14 spins with all-to-all anisotropic exchange: bounds from sums of squares

14 spins ½ in a fully symmetric state have ferromagnetic couplings along x and ferromagnetic ones along y, in a field (15, 0, 80). On the 15 states of S = 7, with [S_x, S_y] = iS_z,
H = −3 S_x² − 2 S_y² − 15 S_x − 80 S_z.
Bound the lowest eigenvalue E.

Bounds are rounded outwards (lower ones down, upper ones up). Gaps and percentages come from the printed numbers, unless stated otherwise.

A coherent state along the unit vector n has ⟨S_x²⟩ = 45.5 n_x² + 3.5, so ⟨H⟩ = −136.5 n_x² − 91 n_y² − 105 n_x − 560 n_z − 17.5. At n = (0.328, 0, √0.892416), E ≤ −595.6447. At the unrounded minimum the curvatures of ⟨H⟩/S are 49.8963 and 58.6935, so harmonic fluctuations would lower its −595.64476 by (√58.6935 − √49.8963)²/4, to −595.73399 (uncertified). With m the projection on the unrounded best n, the states m = 6 and 5 lie 54.3 and 113 above m = 7, and |⟨7|H|5⟩| ≈ 3.23. Mixing m ≥ 5 gives E ≤ −595.73752 and m ≥ 3 gives E ≤ −595.73839.

Berezin–Lieb. H is an integral over coherent-state projectors, which resolve the identity, of a function found by S_x → 8 n_x and S_x² → 8·8.5 n_x² − 4. So E is at least that function's minimum on the sphere. The function is −204 n_x² − 136 n_y² − 120 n_x − 640 n_z + 20. Adding 350.88 (n² − 1) and completing squares, E ≥ 20 − 350.88 − 60²/146.88 − 320²/350.88 ≥ −647.2275.

Real squares. Adding 5.74 times the Casimir S_x² + S_y² + S_z² = 56 gives H + 321.44 = 2.74 S_x² + 3.74 S_y² + 5.74 S_z² − 15 S_x − 80 S_z. Completing each square, E ≥ −321.44 − 7.5²/2.74 − 40²/5.74 ≥ −620.7149. Equality would need the sharp values S_x ≈ 2.74, S_y = 0 and S_z ≈ 6.97, against ΔS_x ΔS_y ≥ |⟨S_z⟩|/2 ≈ 3.485.

Complex squares are positive too, and bring in the commutators:
A = 2.826 S_x + 2.946 iS_y − 6.4515, A†A = 7.986276 S_x² + 8.678916 S_y² − 36.463878 S_x − 8.325396 S_z + 41.62185225,
B = 5.826 S_z − 2.097 iS_y − 38.527, B†B = 4.397409 S_y² + 33.942276 S_z² − 12.217122 S_x − 448.916604 S_z + 1484.329729.
With 5.826 times the Casimir,
H + 326.256 = 2.826 S_x² + 3.826 S_y² + 5.826 S_z² − 15 S_x − 80 S_z = A†A/2.826 + B†B/5.826 + r S_y² − 6.4515²/2.826 − 38.527²/5.826,
where r = 3.826 − 2.946²/2.826 − 2.097²/5.826 ≈ 0.00011 > 0. So E ≥ −326.256 − 6.4515²/2.826 − 38.527²/5.826 ≥ −595.7611.

Diagonalization gives E ≤ −595.738396, which is about 0.0936 below the best coherent state's −595.64476. Gaps are shares of that 0.0936. The ground state's unrounded moments give ⟨A†A/2.826⟩ ≈ 0.0061, ⟨B†B/5.826⟩ ≈ 0.016 and ⟨r S_y²⟩ ≈ 0.00037. The harmonic estimate is too high by 4.7%. The best sums of squares of polynomials of degree d in the spin give these bounds, beside the (uncertified) moments of their dual solutions. Each row has its own certificate, which isn't printed, so d = 1 can beat the rounded squares above.
d | operators | E ≥ | gap | ⟨S_x²⟩ | ⟨S_y²⟩ | ⟨S_z²⟩ | ⟨S_x⟩ | ⟨S_z⟩ | time
1 | 4 | −595.760622 | 24% | 8.66 | 3.17 | 44.16 | 2.28 | 6.61 | 20 ms
2 | 9 | −595.738397 | 0.0011% | 8.61 | 3.23 | 44.15 | 2.29 | 6.61 | 60 ms
exact | – | −595.738397 | – | 8.61 | 3.23 | 44.15 | 2.29 | 6.61 | –

For other spins, with the linear terms multiplied by S/7, the energy, that scale and each method's gap are below. The row S = 7 uses the figures above, and the others unrounded ones.
S | E ≤ | scale | Berezin–Lieb | real squares | d = 1 | d = 2
7/2 | −153.0625 | 0.0447 | 56761% | 26668% | 54% | ≤0.01%
7 | −595.7383 | 0.0936 | 55010% | 26684% | 24% | 0.0011%
14 | −2350.0936 | 0.190 | 54908% | 27024% | 11% | ≤0.01%
28 | −9334.8387 | 0.380 | 55088% | 27304% | 5.4% | ≤0.01%